Weighted clusters for a compass–Heisenberg-type model on the bilayer kagome lattice, K = (1, 1), J = −0.2

Spins 1/2 with Pauli matrices σ = (X, Y, Z) sit on the infinite bilayer kagome lattice. Its 2D cell has six sites (A1 to A6), and A2(0,−1) is A2 shifted by (0,−1) cells. Each cell's 15 bonds form two symmetry classes:
class 1, K₁ = 1: x-bonds A1–A2, A1–A2(0,−1), A4–A5, A4–A5(0,−1); y-bonds A1–A3, A1–A3(1,−1), A4–A6, A4–A6(1,−1); z-bonds A2–A3, A2–A3(1,0), A5–A6, A5–A6(1,0) (in a layer, making separate nets)
class 2, K₂ = 1: x-bond A2–A5; y-bond A1–A4; z-bond A3–A6 (rungs, making dimers)
H = Σ K σᵞᵢσᵞⱼ + J Σ σᵢ·σⱼ counts each bond once, with J = −0.2. Here γ is the bond's own axis. Bound the ground-state energy per site, e.

Bounds are rounded outwards (lower ones down, upper ones up). Unless stated otherwise, gaps and percentages come from the printed numbers.

Let k₁, k₂ be the means of ⟨σᵞσᵞ⟩ over each class and c₁, c₂ those of ⟨σ·σ⟩ over each class. Then e = 2k₁ + 0.5 k₂ − 0.4 c₁ − 0.1 c₂. A symmetry that permutes the bonds' axes permutes X, Y and Z with them, by a rotation that includes time reversal if the permutation is odd. One bond is diagonal in Bell states, with levels −0.4, −1.2, 0.8, 0.8. Term by term, e ≥ −(5/2) × 1.2 = −3.0000.

Any state bounds e from above. These repeat a unit along the given cell vectors, perhaps with commuting or disjoint gates on top, so that interval arithmetic can evaluate them on the infinite lattice.
optimized unit | repeated by | e ≤
six unentangled spins | (1,0) (0,1) | −0.9898
six spins with 15 commuting gates exp(−iθSᶻSᶻ), one a bond, in local axes | (1,0) (0,1) | −1.0524
one 12-site cluster | (1,0) (1,−2) | −1.0320
one 12-site cluster joined by four 3-site gates | (1,0) (1,−2) | −1.0584

For Anderson's cluster bound, spread one cell's total couplings, 12 for k₁, 3 for k₂, −2.4 for c₁ and −0.6 for c₂, over the matching terms in a cluster, to make an operator W. Averaged over its symmetry copies, ⟨W⟩ = 6e in the ground state, so e ≥ λ/6 for its lowest eigenvalue λ. The weights can be tuned, and other terms added with weights that cancel over equivalent places, since neither changes that average. These are six of 50 clusters tried with tuned weights, each the best trade-off of bound and simplicity in its size range, except II, picked as a weaker contrast:
I, a class-1 bond with three of its seven neighbours: A1, A2, A3, A4, A5
II, a class-2 bond with four of its eight neighbours: A2, A5, A3, A6, A3(1,0), A6(1,0)
III, a class-1 bond with four of its seven neighbours and one further site: A1, A2, A3, A4, A5, A3(1,0), A6
IV, a class-2 bond with seven of its eight neighbours: A2, A5, A1, A4, A3, A6, A1(0,1), A4(0,1), A3(1,0)
V, a class-2 bond with its eight neighbours: A2, A5, A1, A4, A1(0,1), A4(0,1), A3, A6, A3(1,0), A6(1,0)
VI, a class-2 bond with its eight neighbours and four further sites: A2, A5, A1, A4, A1(0,1), A4(0,1), A3, A6, A3(1,0), A6(1,0), A1(1,0), A4(1,0), A1(−1,1), A4(−1,1)

The table has certified lower bounds on e, with the number of free weights in brackets. The gap is from a row's best bound to the best trial state's energy, relative to that energy's magnitude, 1.0584.
cluster | sites | bonds by class | equal weights | tuned weights | added pair terms | added four-site terms | gap | seconds
I | 5 | 4+2 | −1.4496 | −1.2688 (8) | −1.2007 (25) | −1.1914 (73) | 13% | 0.2
II | 6 | 4+3 | −2.0084 | −1.8166 (2) | −1.8117 (4) | none free | 71% | 0.4
III | 7 | 7+3 | −1.2885 | −1.1772 (16) | −1.1722 (50) | not run | 11% | 0.6
IV | 9 | 10+4 | −1.2247 | −1.1496 (24) | −1.1365 (93) | not run | 7.4% | 3
V | 10 | 12+5 | −1.1806 | −1.1339 (8) | −1.1294 (22) | not run | 6.7% | 1
VI | 14 | 16+7 | −1.3261 | −1.1214 (12) | −1.1160 (45) | not run | 5.4% | 35
On VI, tuned weights close 76% of the gap from −1.3261 and added pair terms 2.0%. The 5 sites of I beat the 6 of II by 0.6203.

Number the sites of VI from 1 to 14. Each row's terms share its weight evenly.
for | terms | equal weight | mean in a ground state of that W | tuned weight
k₁ | 1–3, 1–5, 2–4, 2–6 | 3 | −0.534 | 4.09
k₁ | 1–7, 1–9, 2–8, 2–10 | 3 | −0.256 | 4.41
k₁ | 3–7, 4–8, 5–9, 6–10 | 3 | −0.730 | 3.04
k₁ | 7–13, 8–14, 9–11, 10–12 | 3 | −0.938 | 0.46
k₂ | 1–2 | 3/7 | −0.834 | 1.28
k₂ | 3–4, 5–6 | 6/7 | −0.621 | 0.98
k₂ | 7–8, 9–10 | 6/7 | −0.052 | 0.8
k₂ | 11–12, 13–14 | 6/7 | −0.749 | −0.06
c₁ | 1–3, 1–5, 2–4, 2–6 | −0.6 | −0.396 | −0.89
c₁ | 1–7, 1–9, 2–8, 2–10 | −0.6 | −0.162 | −0.79
c₁ | 3–7, 4–8, 5–9, 6–10 | −0.6 | −0.455 | −0.72
c₁ | 7–13, 8–14, 9–11, 10–12 | −0.6 | 0.045 | 0
c₂ | 1–2 | −3/35 | −0.045 | −0.23
c₂ | 3–4, 5–6 | −6/35 | −1.017 | −0.23
c₂ | 7–8, 9–10 | −6/35 | −0.748 | −0.14
c₂ | 11–12, 13–14 | −6/35 | −0.630 | 0
Equal weights let k₁ be −0.938 on 7–13 but −0.256 on the equivalent 1–7. Tuning gives these two terms the weights 0.12 and 1.1, and both means become −0.519 in a mixture of the tuned W's lowest states. With these rounded weights, interval Cholesky factorization proves W ≥ −6.7317, so e ≥ −1.1220. The table's −1.1214 comes from a separate certificate, with the weights tuned to seven decimals.

That optimum still tells apart operators that the lattice makes equivalent. Added terms equalize the sets (a), (b) and (c) in turn, each the best of up to four tried, using seven of the 33 further free weights.
set | added terms | mean just before its turn | weight
(a) | X₁X₁₂, X₁X₁₄, X₂X₁₁, X₂X₁₃ | 0.018 | −0.02
(a) | Y₃Y₁₀, Y₅Y₈, Y₆Y₇, Y₄Y₉ | 0.257 | 0.02
(b) | Y₁Y₄, Y₁Y₆, Y₂Y₃, Y₂Y₅ | −0.022 | 0.19
(b) | X₁X₈, X₁X₁₀, X₂X₇, X₂X₉ | −0.042 | −0.27
(b) | Z₃Z₈, Z₅Z₁₀, Z₄Z₇, Z₆Z₉ | 0.002 | 0.18
(b) | Z₇Z₁₄, Z₉Z₁₂, Z₁₀Z₁₁, Z₈Z₁₃ | −0.106 | −0.1
(c) | Y₁Y₂ | 0.031 | −0.39
(c) | Z₃Z₄, Z₅Z₆ | 0.064 | 0.54
(c) | X₇X₈, X₉X₁₀ | 0.038 | −0.15
(c) | Z₁₁Z₁₂, Z₁₃Z₁₄ | −0.213 | 0
The 16 earlier weights are now 4.15, 4.52, 2.79, 0.54, 1.32, 1.08, 0.65, −0.05, −0.89, −0.86, −0.59, −0.06, −0.03, −0.5, −0.07, 0. With this rounding, W ≥ −6.7104, so e ≥ −1.1184, a gain of 0.0036. With unrounded weights, the three steps bring 16%, 40% and 44% of the gain. The table's −1.1160 comes from a separate certificate, with all 45 free weights tuned to seven decimals.

The best lower bound is the table's entry for VI with added pair terms, whose certificate isn't printed. So −1.1160 ≤ e ≤ −1.0584, which is 0.0686 to 0.1262 below the unentangled state's −0.9898.
uncertified mean | optimum of cluster VI | best trial state | difference × coefficient in e
k₁ | −0.5191 | −0.4993 | 0.0396
k₂ | −0.5403 | −0.5948 | −0.0273
c₁ | −0.3056 | −0.3700 | 0.0258
c₂ | −0.7017 | −0.8946 | 0.0193
The last column adds up to 0.0574, which differs from cluster VI's gap of 0.0576 owing to rounding.

Retuning cluster V, without added terms, at other values of J gives these bounds, beside its uncertified means:
J | e ≥ | k₁ | k₂ | c₁ | c₂
−0.8 | −1.6420 | −0.04 | −0.25 | 0.67 | 0.92
−0.6 | −1.3203 | −0.15 | −0.34 | 0.50 | 0.82
−0.4 | −1.0963 | −0.32 | −0.38 | 0.22 | 0.45
0 | −1.4319 | −0.55 | −0.66 | −0.55 | −1.49
0.2 | −1.8335 | −0.53 | −0.68 | −0.66 | −1.64
0.6 | −2.7394 | −0.49 | −0.69 | −0.74 | −1.77
Used as a trial state at another J, the original ground state has energy e + (2c₁ + 0.5 c₂)(J + 0.2), which can't be below that row's bound. Since e ≤ −1.0584, J = 0 gives 2c₁ + 0.5 c₂ ≥ (−1.4319 + 1.0584)/0.2 ≥ −1.868 and J = −0.4 gives 2c₁ + 0.5 c₂ ≤ (−1.0963 + 1.0584)/(−0.2) ≤ 0.190.